Necessary and sufficient conditions for the well e^(−r⁴) to bind

In the continuum in three dimensions, H = −∇² − g v(r) (ħ = 1, mass ½), with v(r) = e^(−r⁴). For angular momenta ℓ = 0, 1, 3, 4, 6, 7 and 15, bound the coupling at which the first bound state appears.

Bounds and their coefficients are rounded outwards (lower bounds down, sufficient couplings up). The table of lower bounds and the errors come from the printed numbers.

With t = ln r and λ = ℓ + ½, a sector binds exactly when some w(t), which stands for √r times the radial function, has ∫(w′² + λ²w²) dt < g∫q w² dt, where q = r²v. Hölder's inequality and the sharp Sobolev inequality on the line then require g^p I(p) ≥ C(2λ)^(2p−1), with I(p) = ∫q^p dt and C = p^p Γ(p)²/((p − 1)^(p−1) Γ(2p)) (Glaser–Martin–Grosse–Thirring). p = 1 is Bargmann's condition.

I(1) = ∫ r e^(−r⁴) dr = √π/4 ≈ 0.443113, so g ≥ 4.5135λ
I(5/4) = ∫ r^(3/2) e^(−5r⁴/4) dr ≈ 0.311945, so g ≥ 6.5478λ^(6/5)
I(3/2) = ∫ r²e^(−3r⁴/2) dr ≈ 0.226024, so g ≥ 6.8824λ^(4/3)
I(2) = ∫ r³e^(−2r⁴) dr = 1/8 = 0.125, so g ≥ 6.5319λ^(3/2)
I(3) = ∫ r⁵e^(−3r⁴) dr = √3 √π/72 ≈ 0.0426386, so g ≥ 5.5272λ^(5/3)
I(4) = ∫ r⁷e^(−4r⁴) dr = 1/64 = 0.015625, so g ≥ 4.8532λ^(7/4)
I(6) = ∫ r¹¹e^(−6r⁴) dr = 1/432 ≈ 0.00231481, so g ≥ 4.1021λ^(11/6)
p → ∞ is Hardy's bound. q peaks at r ≈ 0.841, where dq/dr = (2r − 4r⁵)e^(−r⁴) vanishes, and q ≤ 0.42889 gives g ≥ 2.3316λ².

The resulting lower bounds on g are:
ℓ | p = 1 | 5/4 | 3/2 | 2 | 3 | 4 | 6 | ∞
0 | 2.25 | 2.850 | 2.73 | 2.30 | 1.74 | 1.44 | 1.15 | 0.582
1 | 6.77 | 10.6 | 11.81 | 11.99 | 10.8 | 9.86 | 8.62 | 5.24
3 | 15.7 | 29.4 | 36.5 | 42.7 | 44.59 | 43.4 | 40.7 | 28.5
4 | 20.3 | 39.8 | 51.1 | 62.3 | 67.79 | 67.4 | 64.6 | 47.2
6 | 29.3 | 61.8 | 83.4 | 108 | 125.1 | 128.41 | 126.8 | 98.5
7 | 33.8 | 73.4 | 101 | 134 | 158.8 | 164.9 | 164.9 | 131
15 | 69.9 | 175 | 265 | 398 | 532 | 587 | 624.1 | 560

As v never rises, the s wave also needs √g ∫√v dr ≥ π/2 (Calogero–Cohn), and ∫√v dr ≈ 1.07790 gives g ≥ 2.12. Martin's s-wave condition is g² ∫v dr ∫r²v dr ≥ 1. Here ∫v dr ≈ 0.906402 and ∫r²v dr ≈ 0.306354, so g ≥ 1.89.

Any trial w gives a sufficient coupling, the left side's integral over the right's. Calogero's has a kink at r = R, and the Sobolev optimizers are smooth.
ℓ = 0: √min(r/R, R/r) with R = 0.73 gives 1/0.31464, or 3.18. √sech(ln(r/0.67)) gives (3π/8)/0.398632, or 2.956.
ℓ = 1: min(r/R, R/r)^(3/2) with R = 0.77 gives 3/0.19607, or 15.4. sech(3 ln(r/0.72)/2) gives 4/0.322335, or 12.41.
ℓ = 3: min(r/R, R/r)^(7/2) with R = 0.81 gives 7/0.10833, or 64.7. sech²(7 ln(r/0.76)/4) gives (56/5)/0.246973, or 45.35.
ℓ = 4: min(r/R, R/r)^(9/2) with R = 0.81 gives 9/0.087767, or 102.6. sech²(9 ln(r/0.78)/4) gives (72/5)/0.209463, or 68.75.
ℓ = 6: min(r/R, R/r)^(13/2) with R = 0.81 gives 13/0.063102, or 207. sech³(13 ln(r/0.79)/6) gives (832/35)/0.183542, or 129.52.
ℓ = 7: min(r/R, R/r)^(15/2) with R = 0.81 gives 15/0.055207, or 272. sech³(5 ln(r/0.8)/2) gives (192/7)/0.163957, or 167.30.
ℓ = 15: min(r/R, R/r)^(31/2) with R = 0.84 gives 31/0.027443, or 1130. sech⁸(31 ln(r/0.82)/16) gives (1015808/12155)/0.131909, or 633.56.

A validated node count gives the true thresholds, and relative errors are measured from the middle of its interval. The table has them for the better upper bound and for the best finite p above. Its last columns share out the latter's loss, unless that is negligible, between the two inequalities, in the true state (uncertified).
ℓ | between | upper bound's error | p | its error | Hölder's share | Sobolev's
0 | 2.8923 and 2.8924 | 2.2% | 5/4 | 1.5% | 86% | 14%
1 | 12.298 and 12.299 | 0.91% | 2 | 2.5% | 76% | 24%
3 | 45.126 and 45.127 | 0.50% | 3 | 1.2% | 74% | 26%
4 | 68.508 and 68.509 | 0.35% | 3 | 1.0% | 75% | 25%
6 | 129.222 and 129.223 | 0.23% | 4 | 0.63% | 73% | 27%
7 | 166.559 and 166.560 | 0.44% | 4 | 1.0% | 68% | 32%
15 | 633.001 and 633.002 | 0.088% | 6 | 1.4% | 58% | 42%